Lowest level of a dodecomino with free, attractive and repulsive walls

· · A B ·
· · C D ·
E F G H I
J K L · ·

In the union of these 12 unit squares, a particle has the energy ∫|∇ψ|² + ∮αψ², so that ∂ψ/∂n + αψ = 0 on the boundary. Here α = 3 along the right of L and the top of AB; α = −1 along the right of BD and the top of I; and α = 0 (free, or Neumann) on every other wall. Bound the lowest eigenvalue λ, in the continuum, and decide its sign. Also bound s = ∫ψ² over the walls with α = −1, for the normalized ground state.

Bounds are rounded outwards (lower ones down, upper ones up). Gaps and the bounds on s come from the printed numbers.

A constant ψ gives λ ≤ (3×3 − 1×3)/12 = 1/2. Along a straight run of squares, the energy per unit probability is at least the lowest level of an interval with the same length and end coefficients.

direction | runs | length | α at the ends | level ≥
along x | AB, CD | 2 | −1, 0 | −1.067
along x | EFGHI | 5 | 0, 0 | 0
along x | JKL | 3 | 0, 3 | 0.222
along y | ACGL | 4 | 0, 3 | 0.131
along y | BDH | 3 | 0, 3 | 0.222
along y | EJ, FK | 2 | 0, 0 | 0
along y | I | 1 | −1, 0 | −1.440

No square's two runs are cheaper than I's, so slicing gives λ ≥ −1.44.

From above, try a piecewise bilinear ψ with these corner values:

 ·  ·  1  1  2  ·
 ·  ·  2  3  8  ·
 1  1  2  4 11 19
 1  1  1  2  8 10
 1  1  1  0  ·  ·

Summed over A to L, ∫|∇ψ|² = (16 + 166 + 16 + 244 + 0 + 4 + 28 + 292 + 402 + 0 + 0 + 10)/6 = 589/3 and ∫ψ² = (118 + 520 + 280 + 1642 + 36 + 58 + 196 + 1552 + 5376 + 36 + 36 + 40)/36 = 4945/18. The integral of ψ² is 1048/3 where α = −1 and 14/3 where α = 3. So λ ≤ −2502/4945 ≤ −0.5059.

Hersch's method gives each shared edge its own number p, and adds p∫ψ² over that edge to the energy on one side and −p∫ψ² on the other, which changes nothing in total. Each square then separates into intervals with these Robin coefficients at their ends (α at walls), and λ is at least the lowest square's level. The table gives each interval's two coefficients and its ground state, with rounded constants and coordinates measured within the square, and adds up the exact levels, each rounded down.

square | x ends: ground state | y ends: ground state | level ≥
A | (0, −0.82): cosh(1.05x) | (−0.57, 3): sin(0.627(1−y) + 0.21) | −1.101 + 0.393 = −0.708
B | (0.82, −1): cosh(1.03x + 1.1) | (−0.59, 3): sin(0.593(1−y) + 0.20) | −1.060 + 0.351 = −0.709
C | (0, −0.89): cosh(1.11x) | (0.03, 0.57): cos(0.715y − 0.042) | −1.228 + 0.511 = −0.717
D | (0.89, −1): cosh(1.02x + 1.4) | (−0.14, 0.59): cos(0.564y + 0.24) | −1.036 + 0.318 = −0.718
E | (0, −0.62): cosh(0.879x) | (0.06, 0): cos(0.243(1−y)) | −0.772 + 0.058 = −0.714
F | (0.62, −0.92): cosh(0.980x + 0.75) | (0.28, 0): cos(0.506(1−y)) | −0.961 + 0.255 = −0.706
G | (0.92, −1.27): cosh(1.30x + 0.88) | (1.61, −0.03): sin(0.989y + 0.55) | −1.698 + 0.978 = −0.720
H | (1.27, −0.97): sinh(0.923x + 0.92) | (0, 0.14): cos(0.366y) | −0.852 + 0.133 = −0.719
I | (0.97, 0): cos(0.851(1−x)) | (0, −1): cosh(1.20y) | 0.723 − 1.440 = −0.717
J | (0, −0.54): cosh(0.808x) | (0, −0.06): cosh(0.247y) | −0.653 − 0.062 = −0.715
K | (0.54, −0.61): cosh(0.639x + 1.2) | (0, −0.28): cosh(0.555y) | −0.409 − 0.309 = −0.718
L | (0.61, 3): sin(1.50(1−x) + 0.46) | (0, −1.61): cosh(1.72y) | 2.236 − 2.950 = −0.714

Hence λ ≥ −0.720, set by G. Subdividing tightens this. Each row below uses the optimal p on its grid for the lower bound, and Rayleigh–Ritz with piecewise biquadratic functions for the upper one. The best trial state's kinetic energy is 0.906. Graded parts grow as 1:3:5:… from both ends.

parts per side | numbers p | functions | lower | upper | gap/kinetic energy | time
1 | 15 | 67 | −0.716 | −0.670 | 5.1% | 9 ms
2 equal | 78 | 229 | −0.695 | −0.677 | 2.0% | 30 ms
4 graded | 348 | 841 | −0.6848 | −0.6799 | 0.54% | 50 ms
8 graded | 1464 | 3217 | −0.6817 | −0.6804 | 0.14% | 0.2 s
16 graded | 6000 | 12577 | −0.68084 | −0.68051 | 0.036% | 0.8 s

The attraction pulls λ below zero, which the bilinear trial state is the first to prove.

If α = −1 is changed to β, the old ground state shows that the new level is at most −0.68051 + (β + 1)s.

β | lower | upper | hence
−1.5 | −1.6935 | −1.6928 | s ≤ 2.03
−1.1 | −0.85025 | −0.84966 | s ≤ 1.70
−0.9 | −0.52696 | −0.52639 | s ≥ 1.53
−0.5 | −0.05413 | −0.05361 | s ≥ 1.25

The best biquadratic trial state has s = 1.62, with 73.9% along the top of I and 26.1% along the right of BD.